Rydberg blockade on a king's graph with vacancies (20 atoms), at detuning Δ = 1

20 atoms sit on a square grid of spacing 1 (dots are empty):
  .  .  1  2  3
  4  .  5  6  7
  8  9 10 11 12
 13 14  . 15 16
  . 17 18 19 20
A radius of 1.6 blockades 48 pairs. No such pair may be doubly excited. In units of half the Rabi frequency, H = −Σ σˣᵢ − Δk on the allowed configurations, where k counts excited atoms and Δ = 1. Bound the lowest energy E₀.

Bounds, including those on Hψ/ψ, ⟨k⟩ and the cliques' levels, are rounded outwards (lower ones down, upper ones up). Widths come from the printed bounds.

Keeping the blockade only inside the cliques {1}, {2,3,7}, {4}, {5,6,10,11}, {8,9,13,14}, {12}, {15,16,19,20}, {17,18} enlarges the space, which can only lower the energy. Each clique is then a superatom whose drive grows as √size, with lowest level −(1 + √(1 + 4×4))/2 > −2.562, −(1 + √(1 + 4×3))/2 > −2.303, −(1 + √(1 + 4×2))/2 = −2 and −(1 + √(1 + 4×1))/2 > −1.619, so E₀ ≥ −3×2.562 − 2.303 − 2 − 3×1.619 = −16.846.

Off-diagonal elements are ≤ 0, so E₀ ≥ min Hψ/ψ for any ψ > 0 (Barta). The N(k) configurations with k excitations leave at most F(k) atoms free to be excited. Take ψ = 0.86ᵏ. Then Hψ/ψ (last column) is lowest for an excited set that leaves the most free:
k | N | such a set | its free atoms | F | −k/0.86 − k − 0.86F ≥
0 | 1 | {} | {1…20} | 20 | −17.2
1 | 20 | {4} | {1,2,3,5,6,7,10…20} | 17 | −16.79
2 | 142 | {1,3} | {4,8…20} | 14 | −16.37
3 | 448 | {1,3,4} | {10…20} | 11 | −15.95
4 | 653 | {4,13,18,20} | {1,2,3,5,6,7,10,11,12} | 9 | −16.4
5 | 450 | {1,3,4,10,12} | {13,17,18,19,20} | 5 | −15.12
6 | 143 | {1,3,4,10,12,13} | {18,19,20} | 3 | −15.56
7 | 20 | {1,3,4,10,12,13,18} | {20} | 1 | −16
8 | 1 | {1,3,4,10,12,13,18,20} | {} | 0 | −17.31
So this ψ gives E₀ ≥ −17.31. From above, ψ = 0.9ᵏ weights the rows by N×0.81ᵏ ≈ 1, 16.2, 93.2, 238, 281, 157, 40.4, 4.58, 0.185. The unrounded weights give ⟨k⟩ ≥ 3.729, so E₀ ≤ −(1 + 2/0.9)⟨k⟩ ≤ −12.01.

Now let ψ be any function of k. Barta gives E₀ ≥ −15.78 if every ratio r(k) = ψ(k+1)/ψ(k) has F(k)r(k) ≤ 15.78 − k − k/r(k−1). Rounding each down:
  r(0) = 15.78/20 → 0.789
  r(1) = (15.78 − 1 − 1/0.789)/17 → 0.794
  r(2) = (15.78 − 2 − 2/0.794)/14 → 0.804
  r(3) = (15.78 − 3 − 3/0.804)/11 → 0.822
  r(4) = (15.78 − 4 − 4/0.822)/9 → 0.768
  r(5) = (15.78 − 5 − 5/0.768)/5 → 0.853
  r(6) = (15.78 − 6 − 6/0.853)/3 → 0.915
  r(7) = (15.78 − 7 − 7/0.915)/1 → 1.129
and finally 15.78 − 8 − 8/1.129 ≈ 0.69 ≥ 0. This is a tridiagonal eigenproblem with squared off-diagonals (k+1)F(k) = 20, 34, 42, 44, 45, 30, 21, 8. Rayleigh's upper bound replaces F(k) by its mean (k+1)N(k+1)/N(k), giving 20, 2²×142/20 ≈ 28.4, 3²×448/142 ≈ 28.4, 4²×653/448 ≈ 23.3, 5²×450/653 ≈ 17.2, 6²×143/450 ≈ 11.4, 7²×20/143 ≈ 6.85, 8²×1/20 ≈ 3.20.

Barta's and Rayleigh's bounds, each optimized separately, with parameters counted after symmetry and widths relative to the 5.347 that driving provably gains below −8:
  ψ(k), from the two tridiagonal eigenvalues (8 parameters): [−15.7705, −12.1624], 67%
  a factor per excited atom (20 parameters, 0.1 s): [−14.9645, −13.3117], 31%
  × a function of k (27 parameters, 0.2 s): [−14.2752, −13.3209], 18%
  × a factor per free atom (43 parameters, 1 s): [−13.5336, −13.3439], 3.5%
  × pair factors at distance 2 in the blockade graph (94 parameters, 8 s): [−13.4376, −13.3451], 1.7%
  eigenvector (all 1878 configurations): [−13.3471, −13.3470]

Elsewhere ψ(k) gives [−4.31, −3.92] at Δ = −4, [−11.74, −9.09] at Δ = 0, [−20.92, −17.73] at Δ = 2 and [−160.41, −160.16] at Δ = 20. For large Δ the ends approach −8Δ − 8/Δ and −8Δ − 3.20/Δ.